Choosing among the T1 and T2′ conditions

Example 1: H₅⁻ on a square lattice with spacing 1.05 Å (singlet), in 6-311G

H₅⁻, on the sites (0,0), (0,1), (1,0), (2,0), (2,1) of a square lattice with spacing 1.05 Å. Its nuclei are fixed at these points, in Å:
H1 0 −1.05 −0.42
H2 0 −1.05 0.63
H3 0 0 −0.42
H4 0 1.05 −0.42
H5 0 1.05 0.63
We keep all 6 electrons in 15 localized RHF/6-311G orbitals. Filled in Hartree–Fock: 1 = σ(H1–H2), 2 = σ(H1–H3–H4), 3 = σ(H4–H5). Empty: 4 = σ*(H2–H1–H3), 5 = σ*(H3–H4–H5). Outer (empty, and beyond the valence shells): 6–7 = s, s′ on H1; 8–9 = s, s′ on H2; 10–11 = s, s′ on H3; 12–13 = s, s′ on H4; 14–15 = s, s′ on H5.

H is the Hamiltonian in these orbitals, defined by its integrals rounded to doubles, and E₀ is its lowest singlet energy, in this finite basis and not the continuum. Energies are in millihartree, measured from the Hartree–Fock energy, rounded to −2.58538 hartree. Hartree–Fock means the solution that our iterations reach, which need not be the lowest. Bounds are proved, rounding errors included, and other numbers are only computed. The bounds are rounded outwards, and the windows between them come from the printed numbers. A solve can stop short of its optimum, usually by under 0.1 millihartree, so two solves of the same program can differ slightly.

A lower bound L comes from a semidefinite program that writes H − L as a sum of squares, plus terms that vanish at this electron number and spin. The P, Q and G conditions supply the squares O†O in which O is a sum of terms a_p a_q (P), of terms a†_p a†_q (Q), or of terms a†_p a_q and a constant (G). The T2′ condition supplies (C + u)†(C + u) + (C + v)(C + v)†, whose three-body parts cancel. Here C is a sum of cubic terms a†_p a_q a_r, and u and v are sums of single annihilators. The T1 condition supplies C†C + CC† with C a sum of terms a_p a_q a_r. For a singlet, T1 and T2′ each split by the spin of C, into a doublet and a quartet part. The quartet part of T2′ has no u or v, so it is plain T2. The dual program minimizes the energy over one- and two-electron density matrices that give the vanishing terms a zero mean and no allowed square a negative one. No real state need have these relaxed density matrices. A square's mean is a quadratic form in its coefficients, so each condition says that this form's matrix has no negative eigenvalue. To write it, we normal-order the terms with respect to Hartree–Fock, and count distinct products of spin-orbital operators as orthonormal.

An upper bound comes from a trial state, for which we try two or more choices of orbitals and starting point, suggested by a rough solve with the whole T2′ doublet, and keep the most promising. Apart from the bound, we compute the state's second-order perturbation correction, from a random sample of its terms if there are too many to sum.

A selected-CI trial state of about 67,000 determinants in natural orbitals gives E₀ ≤ −88.1, and second-order perturbation theory would lower its energy by less than 0.01. P, Q and G give E₀ ≥ −103.8, so the window between the bounds is 15.7 wide.

P, Q, G and the whole T2′ doublet give E₀ ≥ −88.6, a window of 0.5. All of T1 and the T2 quartet add less than 0.1 to that.

In full, the cubic conditions have 1120 rows (T1 doublet), 455 rows (T1 quartet), 3375 rows (T2′ doublet) and 1575 rows (T2 quartet), one for each independent cubic term. We now start again without them, and add only some at a time, chosen by where their three orbital indices lie. Each round tries several additions, and keeps the one that gains most per new row. We stop after nine rounds, or sooner if we have fewer than four additions to try, or if what is left to gain is under 3% of the rise from our first bound to the whole T2′ doublet's. The sets of orbitals are these.
set | what it holds | orbitals
occupied | the filled orbitals | 1–3
valence | the valence orbitals | 1–5
empty | the empty orbitals | 4–15
correlated | the orbitals whose occupation changes most in the trial state | 1, 3–5

Before trying a change, we find the lowest and the fifth-lowest eigenvalue of the enlarged matrix at the present relaxed density matrices, in thousandths. A negative eigenvalue is a violation, and any above −0.05 is shown as 0.

For each cubic condition we consider all its rows, those with a repeated index, and those with at least one, two or three indices in each set. A round's candidates are the ones that would add at least 20 rows and at least 25% to our cubic rows, with only one of each size for each condition. If there are more than nine, we make a quick estimate of the lowest eigenvalue with each, and try the six with the lowest ratio of that to √(new rows), and three others at random.

Round 1. We try 9 of the 50 candidates.
addition | new rows | lowest eigenvalue | fifth
(a) T1 doublet, at least two indices in the occupied set | 116 | −4.3 | −0.2
(b) T1 doublet, all three indices in the valence set | 40 | −6.4 | −2.3
(c) T1 doublet, a repeated index | 210 | −1.6 | 0
(d) T1 quartet, at least one index in the empty set | 454 | −3.2 | −1.5
(e) T2′ doublet, at least two indices in the occupied set | 351 | −12.0 | −8.1
(f) T2′ doublet, all three indices in the valence set | 125 | −9.7 | −8.4
(g) T2′ doublet, all three indices in the correlated set | 64 | −5.1 | −2.4
(h) T2 quartet, all three indices in the valence set | 50 | −6.2 | −2.9
(i) T2 quartet, all three indices in the correlated set | 24 | −3.5 | 0
Gains (here and below, from the unrounded bounds), largest first: (e) 6.2, (f) 3.1, (h) 1.1, (d) 0.87, (b) 0.76, (a) 0.74, (g) 0.19, (i) 0.12, (c) 0.09.
We add (f), which gives E₀ ≥ −100.7, a window of 12.6.

Round 2, with 125 rows of T2′ doublet. We try 9 of the 44 candidates.
addition | new rows | lowest eigenvalue | fifth
(a) T1 doublet, at least two indices in the valence set | 290 | −2.3 | −1.7
(b) T1 quartet, at least two indices in the empty set | 418 | −0.4 | 0
(c) T2′ doublet, at least two indices in the occupied set | 270 | −6.2 | −3.3
(d) T2′ doublet, at least one index in the occupied set | 1530 | −12.9 | −7.3
(e) T2′ doublet, at least two indices in the valence set | 750 | −8.8 | −6.5
(f) T2′ doublet, at least one index in the valence set | 2250 | −13.7 | −8.6
(g) T2′ doublet, at least two indices in the correlated set | 480 | −6.7 | −4.2
(h) T2 quartet, at least two indices in the occupied set | 153 | −3.5 | −0.4
(i) T2 quartet, at least two indices in the correlated set | 266 | −2.8 | −1.4
Gains, largest first: (f) 11.9, (d) 11.2, (e) 7.8, (c) 4.5, (g) 4.4, (i) 0.73, (a) 0.65, (h) 0.49, (b) 0.00.
We add (c), which gives E₀ ≥ −96.1, a window of 8.0.

Round 3, with 395 rows of T2′ doublet. We try 9 of the 38 candidates.
addition | new rows | lowest eigenvalue | fifth
(a) T1 doublet, at least two indices in the empty set | 1004 | 0 | 0
(b) T1 doublet, at least one index in the empty set | 1112 | −2.8 | −1.6
(c) T2′ doublet, at least one index in the occupied set | 1260 | −6.5 | −3.8
(d) T2′ doublet, at least two indices in the valence set | 480 | −3.5 | −2.1
(e) T2′ doublet, at least one index in the valence set | 1980 | −7.5 | −4.3
(f) T2′ doublet, in full | 2980 | −7.6 | −4.5
(g) T2′ doublet, at least two indices in the correlated set | 360 | −2.8 | −1.5
(h) T2′ doublet, at least one index in the correlated set | 1680 | −6.7 | −3.8
(i) T2 quartet, at least two indices in the empty set | 1422 | −1.1 | −0.6
Gains, largest first: (f) 7.5, (e) 7.3, (h) 6.7, (c) 6.6, (d) 3.2, (g) 2.1, (b) 1.2, (i) 0.51, (a) 0.01.
We add (d), which gives E₀ ≥ −92.9, a window of 4.8.

Round 4, with 875 rows of T2′ doublet. We try 9 of the 30 candidates.
addition | new rows | lowest eigenvalue | fifth
(a) T1 doublet, at least one index in the empty set | 1112 | −1.3 | −0.5
(b) T1 quartet, at least one index in the correlated set | 290 | −0.1 | 0
(c) T2′ doublet, at least one index in the occupied set | 900 | −3.8 | −1.8
(d) T2′ doublet, at least one index in the valence set | 1500 | −4.1 | −2.1
(e) T2′ doublet, all three indices in the empty set | 1600 | −2.4 | −0.9
(f) T2′ doublet, in full | 2500 | −4.3 | −2.3
(g) T2′ doublet, at least one index in the correlated set | 1200 | −3.4 | −1.9
(h) T2′ doublet, a repeated index | 430 | −2.7 | −1.5
(i) T2 quartet, at least one index in the empty set | 1566 | −0.6 | −0.3
Gains, largest first: (f) 4.3, (d) 4.1, (c) 3.7, (g) 3.4, (h) 2.8, (e) 2.0, (a) 0.50, (i) 0.27, (b) 0.00.
We add (h), which gives E₀ ≥ −90.1, a window of 2.0.

Round 5, with 1305 rows of T2′ doublet. We try 9 of the 24 candidates.
addition | new rows | lowest eigenvalue | fifth
(a) T1 doublet, at least one index in the valence set | 790 | 0 | 0
(b) T1 doublet, at least one index in the empty set | 1112 | −0.3 | −0.1
(c) T1 doublet, in full | 1120 | −0.4 | −0.1
(d) T1 quartet, at least one index in the valence set | 335 | 0 | 0
(e) T1 quartet, at least one index in the empty set | 454 | 0 | 0
(f) T2′ doublet, at least one index in the occupied set | 810 | −1.1 | −0.4
(g) T2′ doublet, at least one index in the valence set | 1350 | −1.3 | −0.5
(h) T2′ doublet, in full | 2070 | −1.3 | −0.6
(i) T2′ doublet, at least one index in the correlated set | 1080 | −0.9 | −0.4
Gains, largest first: (g) 1.4, (h) 1.4, (f) 1.2, (i) 1.0, (a) 0.00, (b) 0.00, (c) 0.00, (d) 0.00, (e) 0.00.
We add (f), which gives E₀ ≥ −88.9, a window of 0.8.

Example 2: H₇⁻ on a triangular lattice with spacing 2.15 Å (singlet), in 6-311G

The definitions and methods carry over from above, with every symbol now referring to this example.

H₇⁻, on the sites (0,2), (0,3), (1,0), (1,1), (2,0), (2,1), (2,2) of a triangular lattice (axes at 60°) with spacing 2.15 Å. Its nuclei are fixed at these points, in Å:
H1 −1.887 1.031 0
H2 −1.136 3.046 0
H3 −1.269 −2.641 0
H4 −0.517 −0.627 0
H5 0.852 −2.284 0
H6 1.603 −0.27 0
H7 2.354 1.745 0
We keep all 8 electrons in 21 localized RHF/6-311G orbitals. Filled in Hartree–Fock: 1 = σ(H1–H2), 2 = σ(H1–H4–H6), 3 = σ(H3–H5), 4 = σ(H6–H7). Empty: 5 = σ*(H2–H1–H4), 6 = σ*(H3–H5), 7 = σ*(H4–H6–H7). Outer (empty, and beyond the valence shells): 8–9 = s, s′ on H1; 10–11 = s, s′ on H2; 12–13 = s, s′ on H3; 14–15 = s, s′ on H4; 16–17 = s, s′ on H5; 18–19 = s, s′ on H6; 20–21 = s, s′ on H7.

Energies are in millihartree, measured from the Hartree–Fock energy, rounded to −3.25525 hartree.

A selected-CI trial state of about 1 million determinants in natural orbitals gives E₀ ≤ −315.8, and second-order perturbation theory would lower its energy by 0.02. P and G alone give E₀ ≥ −394.4, so the window between the bounds is 78.6 wide.

P, Q, G and the whole T2′ doublet give E₀ ≥ −330.7, a window of 14.9. With all of T1 and the T2 quartet as well, E₀ ≥ −323.2, a window of 7.4.

In full, the cubic conditions have 3080 rows (T1 doublet), 1330 rows (T1 quartet), 9261 rows (T2′ doublet) and 4410 rows (T2 quartet), one for each independent cubic term. The sets of orbitals are these.
set | what it holds | orbitals
occupied | the filled orbitals | 1–4
empty | the empty orbitals | 5–21
H4 | the orbitals that involve H4 | 2, 5, 7, 14, 15
correlated | the orbitals whose occupation changes most in the trial state | 1, 3, 5–7

We also try Q in every round until we add it.

Round 1. We try Q and 9 of the 41 candidates.
addition | new rows | lowest eigenvalue | fifth
(a) Q, in full | 441 | −107.8 | −44.3
(b) T1 doublet, all three indices in the empty set | 1632 | 0 | 0
(c) T1 doublet, all three indices in the correlated set | 40 | −39.9 | −8.1
(d) T1 quartet, at least two indices in the occupied set | 106 | −32.5 | 0
(e) T2′ doublet, all three indices in the occupied set | 64 | −48.4 | −19.5
(f) T2′ doublet, all three indices in the empty set | 4913 | −31.4 | 0
(g) T2′ doublet, all three indices in the correlated set | 125 | −98.6 | −70.8
(h) T2′ doublet, at least two indices in the correlated set | 1325 | −180.9 | −139.5
(i) T2 quartet, all three indices in the occupied set | 24 | −29.8 | 0
(j) T2 quartet, all three indices in the correlated set | 50 | −51.1 | −33.2
Gains (here and below, from the unrounded bounds), largest first: (a) 34.1, (h) 20.1, (g) 2.6, (j) 0.62, (d) 0.23, (c) 0.18, (e) 0.15, (i) 0.12, (b) 0.00, (f) 0.00.
We add (a), which gives E₀ ≥ −360.3, a window of 44.5.

Round 2, with 441 rows of Q. We try 9 of the 41 candidates.
addition | new rows | lowest eigenvalue | fifth
(a) T1 doublet, all three indices in the occupied set | 20 | 0 | 0
(b) T1 doublet, all three indices in the empty set | 1632 | 0 | 0
(c) T1 doublet, all three indices in the correlated set | 40 | −22.3 | 0
(d) T2′ doublet, all three indices in the occupied set | 64 | −35.8 | −7.8
(e) T2′ doublet, all three indices in the correlated set | 125 | −55.1 | −26.2
(f) T2 quartet, all three indices in the occupied set | 24 | −26.1 | 0
(g) T2 quartet, at least two indices in the occupied set | 398 | −67.1 | −33.7
(h) T2 quartet, all three indices in the correlated set | 50 | −40.5 | −3.0
(i) T2 quartet, in full | 4410 | −83.5 | −58.7
Gains, largest first: (i) 9.6, (g) 3.3, (e) 1.3, (h) 0.35, (d) 0.30, (f) 0.25, (c) 0.23, (a) 0.01, (b) 0.01.
We add (f), which gives E₀ ≥ −360.0, a window of 44.2.

Round 3, with 441 rows of Q and 24 rows of T2 quartet. We try 9 of the 42 candidates.
addition | new rows | lowest eigenvalue | fifth
(a) T1 doublet, all three indices in the correlated set | 40 | −26.6 | 0
(b) T1 doublet, at least two indices in the correlated set | 440 | −69.4 | −39.6
(c) T1 quartet, at least one index in the correlated set | 770 | −34.2 | −11.6
(d) T2′ doublet, at least two indices in the occupied set | 880 | −84.5 | −55.0
(e) T2′ doublet, all three indices in the correlated set | 125 | −55.1 | −27.2
(f) T2′ doublet, at least two indices in the correlated set | 1325 | −115.8 | −91.8
(g) T2′ doublet, in full | 9261 | −158.5 | −117.8
(h) T2 quartet, at least two indices in the occupied set | 374 | −56.2 | −30.6
(i) T2 quartet, all three indices in the correlated set | 48 | −45.5 | −20.6
Gains, largest first: (g) 29.3, (f) 13.2, (b) 8.2, (d) 5.4, (h) 3.1, (c) 1.6, (e) 1.3, (i) 1.1, (a) 0.26.
We add (i), which gives E₀ ≥ −358.9, a window of 43.1.

Round 4, with 441 rows of Q and 72 rows of T2 quartet. We try 9 of the 41 candidates.
addition | new rows | lowest eigenvalue | fifth
(a) T1 doublet, all three indices in the correlated set | 40 | −14.7 | 0
(b) T1 doublet, at least two indices in the correlated set | 440 | −58.8 | −30.2
(c) T1 quartet, all three indices in the empty set | 680 | 0 | 0
(d) T1 quartet, at least two indices in the empty set | 1224 | −17.4 | 0
(e) T2′ doublet, at least two indices in the occupied set | 880 | −71.7 | −46.2
(f) T2′ doublet, at least one index in the occupied set | 4348 | −124.1 | −91.3
(g) T2′ doublet, at least two indices in the correlated set | 1325 | −103.4 | −67.6
(h) T2 quartet, at least two indices in the occupied set | 359 | −59.6 | −34.3
(i) T2 quartet, at least two indices in the correlated set | 550 | −53.2 | −37.5
Gains, largest first: (f) 21.5, (g) 12.1, (b) 7.5, (e) 4.3, (i) 4.1, (h) 4.0, (d) 0.14, (a) 0.07, (c) 0.01.
We add (b), which gives E₀ ≥ −351.4, a window of 35.6.

Round 5, with 441 rows of Q, 72 rows of T2 quartet and 440 rows of T1 doublet. We try 9 of the 36 candidates.
addition | new rows | lowest eigenvalue | fifth
(a) T1 doublet, at least two indices in the occupied set | 190 | −48.2 | −28.2
(b) T1 doublet, at least two indices in the H4 set | 326 | −32.9 | −16.4
(c) T1 doublet, at least one index in the correlated set | 1280 | −45.6 | −29.8
(d) T2′ doublet, at least two indices in the occupied set | 880 | −48.6 | −31.3
(e) T2′ doublet, at least two indices in the correlated set | 1325 | −77.2 | −32.0
(f) T2 quartet, at least two indices in the occupied set | 359 | −40.9 | −22.2
(g) T2 quartet, at least two indices in the H4 set | 590 | −29.8 | −12.6
(h) T2 quartet, at least two indices in the correlated set | 550 | −38.3 | −22.2
(i) T2 quartet, at least one index in the correlated set | 2420 | −46.8 | −32.7
Gains, largest first: (c) 11.4, (a) 8.3, (e) 7.5, (i) 5.1, (b) 4.8, (d) 2.9, (f) 2.9, (h) 2.4, (g) 2.0.
We add (a), which gives E₀ ≥ −343.1, a window of 27.3.

Round 6, with 441 rows of Q, 72 rows of T2 quartet and 630 rows of T1 doublet. We try 9 of the 32 candidates.
addition | new rows | lowest eigenvalue | fifth
(a) T1 quartet, in full | 1330 | −14.3 | −1.5
(b) T2′ doublet, at least two indices in the occupied set | 880 | −31.1 | −11.6
(c) T2′ doublet, at least one index in the occupied set | 4348 | −63.7 | −33.6
(d) T2′ doublet, at least two indices in the correlated set | 1325 | −51.9 | −16.0
(e) T2′ doublet, at least one index in the correlated set | 5165 | −67.9 | −40.4
(f) T2 quartet, at least two indices in the occupied set | 359 | −28.0 | −12.9
(g) T2 quartet, at least one index in the occupied set | 2035 | −34.5 | −19.8
(h) T2 quartet, at least two indices in the correlated set | 550 | −28.0 | −11.3
(i) T2 quartet, at least one index in the correlated set | 2420 | −34.4 | −20.3
Gains, largest first: (e) 13.7, (c) 11.4, (d) 4.7, (i) 3.0, (g) 2.7, (f) 1.5, (b) 1.3, (h) 1.3, (a) 0.43.
We add (f), which gives E₀ ≥ −341.6, a window of 25.8.

Round 7, with 441 rows of Q, 431 rows of T2 quartet and 630 rows of T1 doublet. We try 9 of the 30 candidates.
addition | new rows | lowest eigenvalue | fifth
(a) T1 doublet, at least one index in the occupied set | 952 | −5.8 | −4.0
(b) T2′ doublet, at least two indices in the occupied set | 880 | −22.1 | −2.7
(c) T2′ doublet, at least one index in the occupied set | 4348 | −47.9 | −26.6
(d) T2′ doublet, at least one index in the empty set | 9197 | −47.5 | −24.4
(e) T2′ doublet, at least two indices in the correlated set | 1325 | −35.7 | −12.9
(f) T2′ doublet, at least one index in the correlated set | 5165 | −53.6 | −31.6
(g) T2′ doublet, in full | 9261 | −57.0 | −34.4
(h) T2 quartet, at least one index in the H4 set | 2226 | −11.8 | −7.3
(i) T2 quartet, a repeated index | 328 | −4.6 | −1.0
Gains, largest first: (g) 15.4, (f) 12.3, (d) 11.9, (c) 9.9, (e) 3.3, (a) 1.9, (h) 1.6, (b) 0.64, (i) 0.22.
We add (e), which gives E₀ ≥ −338.3, a window of 22.5.

Round 8, with 441 rows of Q, 431 rows of T2 quartet, 630 rows of T1 doublet and 1325 rows of T2′ doublet. We try 9 of the 25 candidates.
addition | new rows | lowest eigenvalue | fifth
(a) T1 doublet, all three indices in the empty set | 1498 | −2.8 | −0.8
(b) T1 doublet, in full | 2450 | −8.0 | −5.6
(c) T2′ doublet, at least one index in the occupied set | 3428 | −34.6 | −19.4
(d) T2′ doublet, all three indices in the empty set | 4508 | −5.6 | −3.5
(e) T2′ doublet, at least two indices in the H4 set | 981 | −20.8 | −6.8
(f) T2′ doublet, at least one index in the H4 set | 4218 | −33.4 | −14.2
(g) T2′ doublet, at least one index in the correlated set | 3840 | −31.2 | −17.8
(h) T2′ doublet, a repeated index | 976 | −24.5 | −11.2
(i) T2′ doublet, in full | 7936 | −36.1 | −20.5
Gains, largest first: (i) 12.1, (c) 10.6, (f) 9.0, (g) 9.0, (b) 6.0, (h) 5.0, (e) 3.9, (d) 2.1, (a) 0.46.
We add (h), which gives E₀ ≥ −333.3, a window of 17.5.

Round 9, with 441 rows of Q, 431 rows of T2 quartet, 630 rows of T1 doublet and 2301 rows of T2′ doublet. We try 9 of the 20 candidates.
addition | new rows | lowest eigenvalue | fifth
(a) T1 doublet, all three indices in the empty set | 1498 | −1.4 | −0.4
(b) T1 doublet, at least one index in the correlated set | 1148 | −5.4 | −3.4
(c) T2′ doublet, at least one index in the occupied set | 3138 | −14.3 | −8.1
(d) T2′ doublet, all three indices in the empty set | 3822 | −2.3 | −0.9
(e) T2′ doublet, at least one index in the empty set | 6948 | −13.8 | −6.7
(f) T2′ doublet, at least one index in the H4 set | 3840 | −12.9 | −7.5
(g) T2′ doublet, at least one index in the correlated set | 3600 | −13.8 | −7.3
(h) T2′ doublet, in full | 6960 | −15.1 | −8.6
(i) T2 quartet, at least one index in the H4 set | 2226 | −1.6 | −0.3
Gains, largest first: (h) 7.1, (e) 6.5, (c) 6.4, (g) 6.2, (f) 6.0, (b) 2.9, (d) 0.95, (a) 0.21, (i) 0.01.
We add (b), which gives E₀ ≥ −330.4, a window of 14.6.